Critical couplings of two, three and many bosons with the attraction e^(−r) + r·e^(−2r)

In the 3D continuum (ħ = 1), N bosons have H = Σ pᵢ²/2 − gΣ v(rᵢⱼ), with v = e^(−r) + r·e^(−2r). Let g(N) be the infimum of the g at which H takes negative values. Bound g(3), and compare with g(2).

Final and intermediate bounds are rounded outwards (lower ones down, upper ones up), with the terms of ⟨v⟩ rounded down and the closing ranges of g inwards. Gaps come from the printed bounds.

1. Reduction to a pair. Since Σ pᵢ² ≥ Σ (pᵢ − pⱼ)²/N, H is at least 2/N of a sum of two-body Hamiltonians with coupling Ng/2. So g(N) ≥ 2g(2)/N. As v ≥ 0, by Birman and Schwinger 1/g(2) is the largest eigenvalue of the s-wave kernel K = √v(r)·min(r, r′)·√v(r′) on r > 0. No eigenvalue is negative, so the largest lies between tr K²/tr K and √(tr K²) ≤ tr K.

2. The trace. tr K = ∫rv dr = 1 + 1/4 = 5/4, so g(2) ≥ 0.8 and g(3) ≥ 2·0.8/3 = 8/15 ≥ 0.533.

3. The trace of the square. tr K² = 2∫vI dr, where I = ∫₀ʳ s²v ds = 19/8 − (2 + 2r + r²)e^(−r) − (3/8 + 3r/4 + 3r²/4 + r³/2)e^(−2r). Collecting equal exponents, tr K² = 2(19/8 − 37/32 − 161/216 − 39/512) = 5491/6912. So 1.121 ≤ 1/√(tr K²) ≤ g(2) ≤ tr K/tr K² ≤ 1.574, and g(3) ≥ 2·1.121/3 = 1121/1500 ≥ 0.747.

4. Three bosons. In exp(−0.2(r₁₂ + r₁₃ + r₂₃)), integrating out the third particle gives r₁₂ the density (64r²/875 + 128r³/4375 + 256r⁴/65625)e^(−0.8r), so ⟨v⟩ ≥ 0.025083 + 0.016722 + 0.004954 + 0.007139 + 0.004079 + 0.000971 = 0.058948. By parts, the kinetic energy for each pair is 0.2⟨1/r⟩ = 2/35, and ⟨H⟩ < 0 once g⟨v⟩ exceeds it. So g(3) ≤ (2/35)/0.058948 ≤ 0.970.

5. Many bosons. With all in e^(−r/2), r₁₂ has the density (r²/16 + r³/16 + r⁴/48)e^(−r), so ⟨v⟩ ≥ 0.015625 + 0.023437 + 0.015625 + 0.004629 + 0.006172 + 0.003429 = 0.068917. The relative kinetic energy is (1/8)(N − 1), against gN(N − 1)⟨v⟩/2. So N·g(N) ≤ (1/4)/0.068917 ≤ 3.628, while step 1 gives N·g(N) ≥ 2.242.

Result: 0.747 ≤ g(3) ≤ 0.970. Relative to the lower bound on g(2), 1.121, the gaps are 39.0% (trace) and 19.9% (trace of the square). For 0.970 < g < 1.121, three bind and two don't. For 0.726 < g < 0.747, five have negative energy and three don't. Numerically g(2) ≈ 1.146 (uncertified).

Second case. N bosons have H = Σ pᵢ²/2 − gΣ v(rᵢⱼ), with v = e^(−r) + 4r·e^(−2r).

1. Reduction to a pair. As in the last case.

2. The trace. tr K = ∫rv dr = 1 + 1 = 2, so g(2) ≥ 0.5 and g(3) ≥ 2·0.5/3 = 1/3 ≥ 0.333.

3. The trace of the square. tr K² = 2∫vI dr, where I = ∫₀ʳ s²v ds = 7/2 − (2 + 2r + r²)e^(−r) − (3/2 + 3r + 3r² + 2r³)e^(−2r). Collecting equal exponents, tr K² = 2(7/2 + 7/4 − 161/54 − 39/32) = 907/432. So 0.6901 ≤ 1/√(tr K²) ≤ g(2) ≤ tr K/tr K² ≤ 0.9526, and g(3) ≥ 2·0.6901/3 ≥ 0.460.

4. Three bosons. In exp(−(1/4)(r₁₂ + r₁₃ + r₂₃)), integrating out the third particle gives r₁₂ the density (r²/7 + r³/14 + r⁴/84)e^(−r), so ⟨v⟩ ≥ 0.03571 + 0.02678 + 0.00892 + 0.04232 + 0.02821 + 0.00783 = 0.14977. By parts, the kinetic energy for each pair is (1/4)⟨1/r⟩ = 5/56, and ⟨H⟩ < 0 once g⟨v⟩ exceeds it. So g(3) ≤ (5/56)/0.14977 ≤ 0.597.

5. Many bosons. With all in e^(−0.6r), r₁₂ has the density (0.108r² + 0.1296r³ + 0.05184r⁴)e^(−1.2r), so ⟨v⟩ ≥ 0.02028 + 0.03319 + 0.02414 + 0.02471 + 0.03707 + 0.02317 = 0.16256. The relative kinetic energy is 0.18(N − 1), against gN(N − 1)⟨v⟩/2. So N·g(N) ≤ 0.36/0.16256 ≤ 2.215, while step 1 gives N·g(N) ≥ 1.3802.

Result: 0.460 ≤ g(3) ≤ 0.597. Relative to the lower bound on g(2), 0.6901, the gaps are 38.3% (trace) and 19.9% (trace of the square). For 0.597 < g < 0.6901, three bind and two don't. For 0.443 < g < 0.460, five have negative energy and three don't. Numerically g(2) ≈ 0.7031 (uncertified).

Third case. N bosons have H = Σ pᵢ²/2 − gΣ v(rᵢⱼ), with v = e^(−r) + 12r·e^(−2r).

1. Reduction to a pair. As in the last case.

2. The trace. tr K = ∫rv dr = 1 + 3 = 4, so g(2) ≥ 0.25 and g(3) ≥ 2·0.25/3 = 1/6 ≥ 0.1666.

3. The trace of the square. tr K² = 2∫vI dr, where I = ∫₀ʳ s²v ds = 13/2 − (2 + 2r + r²)e^(−r) − (9/2 + 9r + 9r² + 6r³)e^(−2r). Collecting equal exponents, tr K² = 2(13/2 + 71/4 − 161/18 − 351/32) = 1249/144. So 0.3395 ≤ 1/√(tr K²) ≤ g(2) ≤ tr K/tr K² ≤ 0.4612, and g(3) ≥ 2·0.3395/3 = 679/3000 ≥ 0.2263.

4. Three bosons. In exp(−(1/4)(r₁₂ + r₁₃ + r₂₃)), integrating out the third particle gives r₁₂ the density (r²/7 + r³/14 + r⁴/84)e^(−r), so ⟨v⟩ ≥ 0.03571 + 0.02678 + 0.00892 + 0.12698 + 0.08465 + 0.02351 = 0.30655. By parts, the kinetic energy for each pair is (1/4)⟨1/r⟩ = 5/56, and ⟨H⟩ < 0 once g⟨v⟩ exceeds it. So g(3) ≤ (5/56)/0.30655 ≤ 0.2913.

5. Many bosons. With all in e^(−2r/3), r₁₂ has the density (4r²/27 + 16r³/81 + 64r⁴/729)e^(−4r/3), so ⟨v⟩ ≥ 0.02332 + 0.03998 + 0.03046 + 0.0864 + 0.13824 + 0.09216 = 0.41056. The relative kinetic energy is (2/9)(N − 1), against gN(N − 1)⟨v⟩/2. So N·g(N) ≤ (4/9)/0.41056 ≤ 1.083, while step 1 gives N·g(N) ≥ 0.679.

Result: 0.2263 ≤ g(3) ≤ 0.2913. Relative to the lower bound on g(2), 0.3395, the gaps are 36.7% (trace) and 19.1% (trace of the square). For 0.2913 < g < 0.3395, three bind and two don't. For 0.2166 < g < 0.2263, five have negative energy and three don't. Numerically g(2) ≈ 0.3453 (uncertified).